Casimir bounds for spins 1/2 and 5/2 on a ring of 11 with one edge capped

Sites 1, 2, 3, 11, 12 have spin s = 5/2; sites 4…10 have spin s = 1/2. H = Σ J Sᵢ·Sⱼ over 13 bonds:
J = 4 on 4–5, 5–6, 6–7, 7–8, 8–9, 9–10
J = 1 on 1–11, 1–12, 2–3, 2–12, 3–4, 10–11
J = −1 on 1–2
Bound E₀, the lowest of its 995,328 energies, by splitting H into solvable pieces.

Bounds are rounded outwards (lower ones down, upper ones up). Gaps, the slack and its shares come from the printed numbers.

If H is a sum of pieces, E₀ is at least the sum of their lowest eigenvalues. S(A) sums the spins on the sites A, so S(A)² = Σ s(s+1) + 2Σ Sᵢ·Sⱼ. Two such spins of sizes a and b, coupled to c (written a ⊗ b → c), have S(A)·S(B) = [c(c+1) − a(a+1) − b(b+1)]/2. Images are under (1 2)(3 11)(4 10)(5 9)(6 8).

Minimizing each bond, E₀ ≥ −(5/2)×(5/2) − 4×(5/2)×(5/2 + 1) − 2×(1/2)×(5/2 + 1) − 6×4×(1/2)×(1/2 + 1) = −62.75. That would need S₁·S(11,12) = −2×8.75 = −17.5, below its minimum −15.

A star is a site with some of its neighbours. A linear program shares the couplings among stars:
  S₁·S(11,12) ≥ −(5/2)×(5 + 1) = −15; likewise S₂·S(3,12)
  S₄·S(3,5) ≥ −(1/2)×(3 + 1) = −2; likewise S₁₀·S(9,11)
  3 S₅·S(4,6) ≥ −3×(1/2)×(1 + 1) = −3; likewise S₉·S(8,10)
  S₆·S(5,7) ≥ −(1/2)×(1 + 1) = −1; likewise S₈·S(7,9)
  3 S₇·S(6,8) ≥ −3×(1/2)×(1 + 1) = −3
  −S₁·S₂ ≥ −(5/2)×(5/2) = −6.25
Pairs in several pieces get their full J: 3 + 1 = 4 on 4–5, 5–6, 6–7 (and pairs equivalent by symmetry). So E₀ ≥ −2×15 − 2×2 − 2×3 − 2×1 − 3 − 6.25 = −51.25. Triangles such as S(1,2,12)² gain nothing.

Any state's mean energy bounds E₀ from above. A collinear state with 3, 5, 7, 9, 11, 12 down satisfies every bond and gives −5×6.25 − 2×1.25 − 6×1 = −39.75. In a coupled state Sᵢ acts as gᵢS(A) (projection theorem), with g = 1 at first. Joining A to B adds the energy K times the product S(A)·S(B), where K = Σ J gᵢgⱼ over the bonds between them:
  Align S(1,2) to 5: g = 1/2, inner bonds −1×6.25 = −6.25.
  Align S(3,11) to 5: g = 1/2.
  Align S(4,6) to 1: g = 1/2.
  S(4,6) with S₅, 1 ⊗ 1/2 → 1/2: product (0.75 − 2 − 0.75)/2 = −1, K = 2×4×(1/2) = 4, energy −4; g scales by (2 − 1)/0.75 = 4/3 and −1/3.
  S(4,5,6) with S₈, 1/2 ⊗ 1/2 → 1: product (2 − 0.75 − 0.75)/2 = 0.25, K = 0, energy 0; g scales by 1/2 and 1/2.
  S(4,5,6,8) with S₇, 1 ⊗ 1/2 → 1/2: product (0.75 − 2 − 0.75)/2 = −1, K = 4×(1/3) + 4×(1/2) = 10/3, energy −10/3; g scales by (2 − 1)/0.75 = 4/3 and −1/3.
  S(4…8) with S₁₀, 1/2 ⊗ 1/2 → 1: product (2 − 0.75 − 0.75)/2 = 0.25, K = 0, energy 0; g scales by 1/2 and 1/2.
  S(4…8,10) with S₉, 1 ⊗ 1/2 → 1/2: product (0.75 − 2 − 0.75)/2 = −1, K = 4×(1/3) + 4×(1/2) = 10/3, energy −10/3; g scales by (2 − 1)/0.75 = 4/3 and −1/3.
  S(3,11) with S(4…10), 5 ⊗ 1/2 → 9/2: product (24.75 − 30 − 0.75)/2 = −3, K = 1×(8/27)×(1/2) + 1×(1/2)×(2/3) = 13/27, energy −13/9; g scales by (30 − 3)/24.75 = 12/11 and −1/11.
  S(3…11) with S₁₂, 9/2 ⊗ 5/2 → 7: product (56 − 24.75 − 8.75)/2 = 11.25, K = 0, energy 0; g scales by (24.75 + 11.25)/56 = 9/14 and 5/14.
  S(1,2) with S(3…12), 5 ⊗ 7 → 2: product (6 − 30 − 56)/2 = −40, K = 2×1×(27/77)×(1/2) + 2×1×(5/14)×(1/2) = 109/154, energy −2180/77.
So E₀ ≤ −6.25 − 4 − 2×10/3 − 13/9 − 2180/77 < −46.672, with S = 2.

method | certified E₀ | relative gap to −48.586
13 bonds | ≥ −62.750 | 29%
+ 18 stars | ≥ −51.250 | 5.5%
+ 1 triangle | ≥ −51.250 | 5.5%
+ mixtures of S(A)², S(B)², S(A)·S(B) on pairs, ≤ 6 connected sites, stars or bicliques (0.4 s) | ≥ −51.250 | 5.5%
SDP, ⟨O†O⟩ ≥ 0 for O linear in the spins (36 moments, <0.1 s) | ≥ −66.874 | 38%
SDP, O quadratic (942 moments, 1 s) | ≥ −48.722 | 0.28%
collinear | ≤ −39.750 | 18%
coupled | ≤ −46.672 | 3.9%
matrix-product state (80 multiplets kept, S = 2, 2 s) | ≤ −48.586 | 0

Uncertified ⟨Sᵢ·Sⱼ⟩, averaged over images, in the matrix-product state (coupled state in brackets): 6.01 (6.25) on 1–2, −7.35 (−7.01) on 1–11, −7.25 (−7.14) on 1–12, −1.26 (−0.72) on 3–4, −0.47 (−0.50) on 4–5, −0.44 (−0.42) on 5–6, −0.45 (−0.42) on 6–7. The last split's slack, −48.586 + 51.25 = 2.664, divides among its pieces by how far their means in that state (from unrounded correlations) exceed their minima:
piece | mean | minimum | share with images
S₁·S(11,12) | −14.60 | −15 | 30%
3 S₅·S(4,6) | −2.72 | −3 | 21%
S₄·S(3,5) | −1.735 | −2 | 20%
3 S₇·S(6,8) | −2.69 | −3 | 12%
−S₁·S₂ | −6.01 | −6.25 | 9%
S₆·S(5,7) | −0.885 | −1 | 9%
Rounding makes the shares total 101%.